Moments of a positive wave function for a sextic potential in two dimensions

(a) A particle in two dimensions has H = −∇² + V with V = r⁶/4 + r⁴/2 − r² (ħ²/2m = 1). E₀ is its lowest energy with angular momentum ℓ = 3. Enclose E₀ by the method of Handy and Bessis, with no trial state.
(b) As in (a), with V = r⁶ + r⁴ − r².

Bounds are rounded outwards (lower ones down, upper ones up). Gaps and percentages come from the rounded numbers as printed.

(a) Writing ψ = r³e^(3iθ)f(r) makes f a radial function in 8 dimensions, with ∇²f = f″ + 7f′/r and weight r⁷.

The lowest eigenfunction f is positive, so μₙ = (r²ⁿ e^(−r⁴/8 − r²/4), f) are moments of a positive measure; set μ₀ = 1. Moving H onto the test function gives Eμₙ = (H(r²ⁿ e^(−r⁴/8 − r²/4)), f), which fixes each next moment.

Eμ₀ = 4μ₀ + 15μ₁/4 gives μ₁ = (4E − 16)/15. Now μ₁ ≥ 0, that is E ≥ 4.

Eμ₁ = −16μ₀ + 6μ₁ + 23μ₂/4 gives μ₂ = (16E² − 160E + 1344)/345. By Cauchy–Schwarz, μ₀μ₂ − μ₁² ≥ 0, that is −4E² + 17E + 446 ≥ 0. Its real zeros are near −8.65 and 12.896. It is negative for E ≥ 12.9, so E₀ < 12.9.

Eμ₂ = −40μ₁ + 8μ₂ + 31μ₃/4 gives μ₃ = (64E³ − 1152E² + 25216E − 101888)/10695. By Cauchy–Schwarz, μ₁μ₃ − μ₂² ≥ 0, that is −4E⁴ + 57E³ + 1205E² − 10392E − 36136 ≥ 0. Its real zeros are near −14.9, −2.74, 10.172 and 21.7. It is negative on [4, 10.1], so E₀ > 10.1.

So 10.10 ≤ E₀ ≤ 12.90, a gap of 24% of the height above the bottom of the well (11.9). Numerically (uncertified) E₀ ≈ 11.536. On the same scale the lower bounds 4.00 and 10.10 miss it by 63% and 12%, and the upper by 11%.

(b) The lowest eigenfunction f is positive, so μₙ = (r²ⁿ e^(−r⁴/4 − r²/4), f) are moments of a positive measure; set μ₀ = 1. Moving H onto the test function gives Eμₙ = (H(r²ⁿ e^(−r⁴/4 − r²/4)), f), which fixes each next moment.

Eμ₀ = 4μ₀ + 35μ₁/4 gives μ₁ = (4E − 16)/35. Now μ₁ ≥ 0, that is E ≥ 4.

Eμ₁ = −16μ₀ + 6μ₁ + 51μ₂/4 gives μ₂ = (16E² − 160E + 2624)/1785. By Cauchy–Schwarz, μ₀μ₂ − μ₁² ≥ 0, that is −8E² + 29E + 2462 ≥ 0. Its real zeros are near −15.8 and 19.449. It is negative for E ≥ 19.5, so E₀ < 19.5.

Eμ₂ = −40μ₁ + 8μ₂ + 67μ₃/4 gives μ₃ = (64E³ − 1152E² + 48256E − 214528)/119595. By Cauchy–Schwarz, μ₁μ₃ − μ₂² ≥ 0, that is −8E⁴ + 109E³ + 6725E² − 52504E − 559112 ≥ 0. Its real zeros are near −25.4, −6.31, 13.860 and 31.5. It is negative on [4, 13.8], so E₀ > 13.8.

So 13.8 ≤ E₀ ≤ 19.5, a gap of 34% of the height above the bottom of the well (17.0). Numerically (uncertified) E₀ ≈ 16.79. On the same scale the lower bounds 4.0 and 13.8 miss it by 75% and 18%, and the upper by 16%.